Weighted clusters for the spin-1/2 ring-exchange model on a bond-depleted body-centred cubic lattice, J = (1, 1, 1, 1), K = 0.1

Spins 1/2 sit on an infinite body-centred cubic lattice with 1/8 of its bonds removed. Its 3D cell has four sites (A1 to A4), and A2(−1,−1,−1) is A2 shifted by (−1,−1,−1) cells. Each cell's 14 bonds form four symmetry classes:
class 1, J₁ = 1: A1–A2, A1–A2(−1,−1,−1), A3–A4, A3–A4(1,1,1) (making chains)
class 2, J₂ = 1: A1–A4(0,0,−1), A1–A4(1,1,0), A2–A3(−1,0,0), A2–A3(0,1,1) (making chains)
class 3, J₃ = 1: A1–A4, A1–A4(0,1,0), A2–A3, A2–A3(0,1,0) (making chains)
class 4, J₄ = 1: A1–A2(0,0,−1), A3–A4(1,0,0) (making dimers)
H = Σ J Sᵢ·Sⱼ + K Σ R counts each bond once, with K = 0.1 and ħ = 1. Each cell has a term R on the rings A1–A2(−1,−1,−1)–A3(−1,0,0)–A2, A1–A2–A1(1,1,1)–A4(1,1,0), A1–A4(0,0,−1)–A3(0,0,−1)–A4(1,1,0) and A2–A3(−1,0,0)–A4(0,1,1)–A3(0,1,1). It is the cyclic permutation of the four spins plus its inverse. Bound the ground-state energy per site, e.

Bounds are rounded outwards (lower ones down, upper ones up). Gaps and percentages come from the printed numbers.

Let c₁, c₂, c₃, c₄ be the means of ⟨S·S⟩ over each class and r that of ⟨R⟩ over the rings. Then e = c₁ + c₂ + c₃ + 0.5 c₄ + 0.1 r. One bond has S·S = −3/4, 1/4 at total spin 0, 1, with levels −0.75, 0.25. R lies between −2 and 2. Term by term, e ≥ −(7/2) × 0.75 − 0.2 = −2.8250.

Any state bounds e from above. These repeat a unit along the given cell vectors, perhaps with commuting or disjoint gates on top, so that interval arithmetic can evaluate them on the infinite lattice.
optimized unit | repeated by | e ≤
four unentangled spins | (1,0,0) (0,1,0) (0,0,1) | −0.875 + 10⁻⁶
one 16-site cluster | (1,2,1) (1,0,1) (1,0,−1) | −0.9529
one 16-site cluster joined by four 4-site gates | (2,1,0) (1,1,2) (0,1,0) | −0.9885

For Anderson's cluster bound, spread one cell's total couplings, 4 for c₁, 4 for c₂, 4 for c₃, 2 for c₄ and 0.4 for r, over the matching terms in a cluster, to make an operator W. Averaged over its symmetry copies, ⟨W⟩ = 4e in the ground state, so e ≥ λ/4 for its lowest eigenvalue λ. The weights can be tuned, and other terms added with weights that cancel over equivalent places, since neither changes that average. These are six of 49 clusters tried with tuned weights, each the best trade-off of bound and simplicity in its size range, except V, picked as a weaker contrast:
I, A1 with five of its seven neighbours and one further site: A1, A2(0,0,−1), A4, A4(0,1,0), A4(0,0,−1), A4(1,1,0), A3(0,0,−1)
II, A1 with its seven neighbours and one further site: A1, A2(0,0,−1), A4, A4(0,1,0), A4(0,0,−1), A4(1,1,0), A3(0,0,−1), A2, A2(−1,−1,−1)
III, A1 with its seven neighbours and two further sites: A1, A2(0,0,−1), A4, A4(0,1,0), A2, A2(−1,−1,−1), A3(−1,0,0), A4(0,0,−1), A4(1,1,0), A3(0,0,−1)
IV, A1 with its seven neighbours and four further sites: A1, A2(0,0,−1), A4, A4(0,1,0), A2, A2(−1,−1,−1), A3(−1,0,0), A4(0,0,−1), A4(1,1,0), A3(0,0,−1), A3(0,1,0), A3(−1,0,−1)
V, a square with eight of its 16 neighbours: A1, A2(0,0,−1), A3(0,1,0), A4(1,1,0), A2, A3(0,0,−1), A4(0,1,0), A1(1,1,0), A4(0,0,−1), A2(1,1,0), A3(−1,0,−1), A1(1,1,1)
VI, a class-4 bond with its twelve neighbours and two further sites: A1, A2(0,0,−1), A3(0,0,−1), A4(0,1,0), A4, A3(0,1,−1), A3(−1,0,0), A4(1,1,−1), A3(0,1,0), A4(0,0,−1), A3(−1,0,−1), A4(1,1,0), A2, A1(0,0,−1), A1(1,1,0), A2(−1,−1,−1)

The table has certified lower bounds on e, with the number of free weights in brackets. The gap is from a row's best bound to the best trial state's energy, relative to 1.0135, that state's depth below the infinite-temperature energy 0.025.
cluster | sites | bonds by class | equal weights | tuned weights | added pair terms | added four-site terms | gap | seconds
I | 7 | 2+2+3+1 | −1.2837 | −1.2758 (2) | −1.2727 (3) | none free | 28% | <0.1
II | 9 | 4+2+3+1 | −1.2031 | −1.1422 (3) | −1.1361 (8) | −1.1361 (10) | 15% | 0.2
III | 10 | 4+4+3+2 | −1.2480 | −1.1293 (6) | −1.1280 (12) | −1.1280 (21) | 14% | 0.6
IV | 12 | 6+6+5+4 | −1.2272 | −1.1275 (11) | −1.1257 (21) | not run | 14% | 2
V | 12 | 8+6+4+4 | −1.2993 | −1.2242 (3) | −1.2184 (5) | −1.2049 (53) | 21% | 3
VI | 16 | 8+8+8+5 | −1.2255 | −1.1217 (7) | −1.1154 (14) | not run | 13% | 26
On VI, tuned weights close 44% of the gap from −1.2255 and added pair terms 2.7%. The 10 sites of III beat the 12 of V by 0.0769.

Number the sites of III from 1 to 10. Each row's terms share its weight evenly.
for | terms | equal weight | mean in a ground state of that W | tuned weight
c₁ | 1–5, 1–6 | 2 | −0.265 | 3.8
c₁ | 8–10, 9–10 | 2 | −0.346 | 0.2
c₂ | 1–8, 1–9 | 2 | −0.274 | 3.8
c₂ | 5–7, 6–7 | 2 | −0.392 | 0.2
c₃ | 1–3 | 4/3 | −0.356 | 2
c₃ | 1–4 | 4/3 | −0.368 | 2
c₃ | 2–10 | 4/3 | −0.511 | 0
c₄ | 1–2 | 1 | −0.284 | 2
c₄ | 3–7 | 1 | −0.432 | 0
r | 1–6–7–5 | 0.2 | −0.174 | 0.2
r | 1–8–10–9 | 0.2 | −0.198 | 0.2
Equal weights let c₃ be −0.511 on 2–10 but −0.356 on the equivalent 1–3. Tuning gives these two terms the weights 0 and 2.0, and both means become −0.329 in a mixture of the tuned W's lowest states. For total Sᶻ = 0, 1, 2, 3, 4, W's lowest levels are −4.5174, −4.5174, −4.5174, −4.4829, −4.4137, and no other sector goes below the least of them. With these rounded weights, interval Cholesky factorization proves W ≥ −4.5175, so e ≥ −1.1294. The table's −1.1293 comes from a separate certificate, with the weights tuned to seven decimals.

That optimum still tells apart operators that the lattice makes equivalent. Added terms equalize the set below, the best of up to four tried, using three of the six further free weights.
added terms | mean beforehand | weight
S·S on 1–7 | 0.247 | 0.16
S·S on 1–10 | 0.247 | 0.13
S·S on 2–4 | 0.250 | 0.97
S·S on 5–9, 6–8 | 0.245 | −1.26
The eleven earlier weights are now 3.77, 0.23, 3.76, 0.24, 2, 2, 0, 1.99, 0.01, 0.2, 0.2. With this rounding, W ≥ −4.5124, so e ≥ −1.1281, a gain of 0.0013. The table's −1.1280 comes from a separate certificate, with all twelve free weights tuned to seven decimals.

The best lower bound is the table's entry for VI with added pair terms, whose certificate isn't printed. So −1.1154 ≤ e ≤ −0.9885, which is 0.1135 to 0.2404 below the unentangled state's −0.875. Diagonalizing 20 sites with periods (1,1,2) (1,0,−1) (0,2,1) gives an uncertified −1.0886.
uncertified mean | optimum of cluster VI | best trial state | difference × coefficient in e
c₁ | −0.3075 | −0.2994 | 0.0081
c₂ | −0.3108 | −0.2693 | 0.0415
c₃ | −0.3255 | −0.2780 | 0.0475
c₄ | −0.3185 | −0.2869 | 0.0158
r | −0.1237 | 0.0172 | 0.0141
The last column adds up to 0.1270, which differs from cluster VI's gap of 0.1269 owing to rounding.

Retuning cluster IV, without added terms, at other values of K gives these bounds, beside some of its uncertified means:
K | e ≥ | r
−0.5 | −1.4383 | 1.08
−0.3 | −1.2558 | 0.74
−0.1 | −1.1467 | 0.33
0.3 | −1.2155 | −0.74
0.5 | −1.4157 | −1.21
0.9 | −1.9598 | −1.43
Used as a trial state at another K, the original ground state has energy e + (r)(K − 0.1), which can't be below that row's bound. Since e ≤ −0.9885, K = 0.5 gives r ≥ (−1.4157 + 0.9885)/0.4 ≥ −1.068 and K = −0.3 gives r ≤ (−1.2558 + 0.9885)/(−0.4) ≤ 0.669.